The lowest band of a two-dimensional electron in a reversing magnetic field

H = −∂²/∂x² + (−i∂/∂y − A(x))² acts in the continuum plane. The field B = A′ is 1 for x < 0, −0.5 for 0 < x < 1, 0.5 for 1 < x < 1.5 and 1 for x > 1.5, and A(0) = 0. Enclose E, the bottom of the spectrum.

Bounds are rounded outwards (lower ones down, upper ones up), and the least values of G and the parabolas' minima are rounded down. Gaps come from the printed numbers.

Here A = x, −½x, ½x − 1 and x − 1.75 in turn. For ψ = e^(iky)f(x), the potential for f is (A − k)², with lowest level E(k). The commutator of the two velocities gives H ≥ B ≥ −0.5. Keeping some kinetic energy, H ≥ −0.64∂²/∂x² + 0.6B, a potential with steps 0.6, −0.3, 0.3 and 0.6 whose spectrum starts above 0.339.

From above, take f = 6 + x − x² on −2 < x < 3, and 0 elsewhere.
x | ∫f² | ∫f′² | ∫Af² | ∫A²f²
−2 to 0 | 496/15 | 62/3 | −292/15 | 1808/105
0 to 1 | 1141/30 | 1/3 | −1141/120 | 331/105
1 to 1.5 | 3859/240 | 7/6 | −7831/1280 | 129599/53760
1.5 to 3 | 1359/80 | 39/2 | 369/128 | 117/56
The best k is ⟨A⟩ ≈ −0.3092, with energy 0.4000 + 0.2388 − 0.0956, so E ≤ 0.544.

At k = −0.3, for any continuous F, expanding ∫(f′ + Ff)² ≥ 0 bounds E(k) by the least of G = F′ − F² + (A + 0.3)².
x | F | G | least
below −1 | −0.14 + 0.8x | 0.8704 + 0.824x + 0.36x² | 0.398
−1 to −0.75 | −0.14 + 0.8x | 0.8704 + 0.824x + 0.36x² | 0.406
−0.75 to −0.5 | −0.17 + 0.76x | 0.8211 + 0.8584x + 0.4224x² | 0.414
−0.5 to −0.25 | −0.21 + 0.68x | 0.7259 + 0.8856x + 0.5376x² | 0.417
−0.25 to 0 | −0.24 + 0.56x | 0.5924 + 0.8688x + 0.6864x² | 0.418
0 to 0.25 | −0.24 + 0.4x | 0.4324 − 0.108x + 0.09x² | 0.411
0.25 to 0.5 | −0.24 + 0.4x | 0.4324 − 0.108x + 0.09x² | 0.400
0.5 to 0.75 | −0.24 + 0.4x | 0.4324 − 0.108x + 0.09x² | 0.400
0.75 to 1 | −0.24 + 0.4x | 0.4324 − 0.108x + 0.09x² | 0.402
1 to 1.25 | −0.32 + 0.48x | 0.8676 − 0.3928x + 0.0196x² | 0.407
1.25 to 1.5 | −0.42 + 0.56x | 0.8736 − 0.2296x − 0.0636x² | 0.386
1.5 to 1.75 | −0.54 + 0.64x | 2.4509 − 2.2088x + 0.5904x² | 0.393
1.75 to 2 | −0.54 + 0.64x | 2.4509 − 2.2088x + 0.5904x² | 0.385
2 to 2.25 | −0.54 + 0.64x | 2.4509 − 2.2088x + 0.5904x² | 0.394
2.25 to 2.5 | −0.36 + 0.56x | 2.5329 − 2.4968x + 0.6864x² | 0.390
above 2.5 | −1.46 + x | 0.9709 + 0.02x | 1.020
So E(−0.3) ≥ 0.385, against an uncertified estimate of 0.445.

Outside −3 ≤ k ≤ 2.5, |A − k| ≥ 2.5 for 0 ≤ x ≤ 1.5. Any zero of A − k then has 2.5 magnetic lengths of uniform field on each side. Cut out with Neumann ends, that oscillator starts above 0.98|B|, and the potential is higher everywhere else, so E(k) ≥ 0.98. In between, E(k) − k² is a minimum of functions linear in k, so it's concave and lies above its chords. Fine step potentials bound E(k) at each node:
k | E(k) ≥ | parabola below E back to the last node (rounded) | its minimum
−3 | 0.999 | – | –
−2.2 | 0.998 | k² + 5.1988k + 7.5953 | 0.838 at −2.60
−1.4 | 0.928 | k² + 3.5125k + 3.8855 | 0.801 at −1.76
−0.7 | 0.563 | k² + 1.5786k + 1.1780 | 0.555 at −0.79
−0.5 | 0.479 | k² + 0.7800k + 0.6190 | 0.479 at −0.5
−0.3 | 0.445 | k² + 0.6300k + 0.5440 | 0.444 at −0.32
−0.23 | 0.445 | k² + 0.5300k + 0.5140 | 0.443 at −0.265
0 | 0.492 | k² + 0.4343k + 0.4920 | 0.444 at −0.22
0.3 | 0.641 | k² + 0.1967k + 0.4920 | 0.492 at 0
1.1 | 0.969 | k² − 0.9900k + 0.8480 | 0.602 at 0.50
2.5 | 0.999 | k² − 3.5786k + 3.6954 | 0.493 at 1.79
The weakest stretch, −0.3 to −0.23, gives E ≥ 0.443.

Finite elements at k = −0.27 give E ≤ 0.444430. Adding nodes where the bound is weakest, with each E(k) bounded to five places:
nodes | weakest k | lower | gap/max abs(B) | seconds
2 | −0.25 | −6.6 | 7.0 | 0.9
4 | 1.15 | −0.9 | 1.3 | 2
7 | 0.33 | 0.381 | 0.063 | 2
11 | −0.27 | 0.44400 | 4.3e-4 | 3
12 | −0.26 | 0.444357 | 7.3e-5 | 3
With 12 nodes, the parabolas stay above the unrounded upper bound outside [−0.3, −0.23], so any minimizing k lies there.

At k = −0.27, ⟨x⟩ ≈ 0.61, ⟨(A − k)²⟩ ≈ 0.154 and E″ ≈ 1.4, and the regions hold 0.2676, 0.3869, 0.1671 and 0.1784 of the state (uncertified). The band dips at least 0.555 below the bulk Landau level 1.